The mixture A₅B₂ in a three-dimensional trap, with Coulomb forces

Five bosons A of mass 3 and two bosons B of mass 1 move in ℝ³, each with p²/2m + ½mx² (ħ = ω = 1). A pair at distance r has V = 0.9/r for AA, V = 0.3/r for AB and V = 0.1/r for BB. E is the ground-state energy.

Bounds, including those on the pairs' levels, are rounded outwards (lower ones down, upper ones up). The gap and its percentage come from the printed numbers.

The total mass is 15 + 2 = 17. Post's identity makes H − 3/2 a sum of pair terms ½wp² + ½kr² + V, with k = mm′/17 and w = (m + m′)²/(17mm′). Bazley's projection certifies their levels.
pair | number | k | w | √(wk) | first order | level ≥
AA | 10 | 9/17 | 4/17 | 0.3529 | 0.5294 + 1.2438 | 1.4553
AB | 10 | 3/17 | 16/51 | 0.23529 | 0.3529 + 0.2932 | 0.6099
BB | 1 | 1/17 | 4/17 | 0.11765 | 0.1765 + 0.0798 | 0.2503
So E ≥ 1.5 + 10 × 1.4553 + 10 × 0.6099 + 0.2503 = 22.4023.

The internal kinetic energy of A₅ and B₂ can be reshared, since any normalized mix of pᵢ − P/N, pⱼ − P′/N′ and two species' relative momentum is conjugate to r, with P and P′ their total momenta. A share s from N bosons of total mass M gives like pairs w = 4s/M, and n unlike pairs √w = Σ√(s(N − 1)²/Mn) + √((M + M′)²/17MM′n). A gives 0.85 (was 15/17) to AA and 0.15 (was 2/17) to AB; B gives 0.86 (was 15/17) to AB and 0.14 (was 2/17) to BB (0.55 s to optimize).
pair | w, rounded down | √(wk) | first order | level ≥
AA | 0.85 × 4/15 ≥ 0.22666 | 0.3464 | 0.5196 + 1.2555 | 1.4489
AB | [√(0.15 × 8/75) + √(0.86 × 1/20) + √(17/300)]² ≥ 0.32707 | 0.24025 | 0.3604 + 0.2901 | 0.6156
BB | 0.14 × 2 ≥ 0.28000 | 0.1283 | 0.1925 + 0.0764 | 0.2638
Now E ≥ 1.5 + 10 × 1.4489 + 10 × 0.6156 + 0.2638 = 22.4088.

From above take exp(−½Σar²), with a = 0.24 for AA, 0.13 for AB and 0.05 for BB. A pair has ⟨r²⟩ = (3/2)R and ⟨1/r⟩ = 2/√(πR), where R is its resistance in a network of conductances a. Modes within A have stiffness 5 × 0.24 + 2 × 0.13 = 1.46 and within B have stiffness 5 × 0.13 + 2 × 0.05 = 0.75. Energies are rounded up.
pair | R | (3/4)a(1/m + 1/m′) | (3/4)kR | ⟨V⟩ | all such pairs
AA | 2/1.46 ≈ 1.370 | 0.1200 | 0.5440 | 0.8677 | 15.3170
AB | (4/5)/1.46 + (1/2)/0.75 + 1/1.300 ≈ 1.984 | 0.1300 | 0.2626 | 0.2404 | 6.3300
BB | 2/0.75 ≈ 2.667 | 0.0750 | 0.1177 | 0.0691 | 0.2618
With the centre of mass, E ≤ 23.4088.

So 22.4088 ≤ E ≤ 23.4088. The gap 1.0000 is 8.9% of the trial state's Σ|⟨V⟩| = 11.2, and resharing gained little. Gaussians of the unrounded widths overshoot the reshared levels by totals of 0.8690 for AA, 0.1105 for AB and 0.0017 for BB, leaving 0.0188 for the trial state's extra kinetic energy and rounding.

Scaling every V gives:
V for AB | A's share to AB | Post | reshared | upper
0.06/r | 0.14 | 13.382 | 13.385 | 13.454
1.2/r | 0.13 | 45.185 | 45.186 | 50.504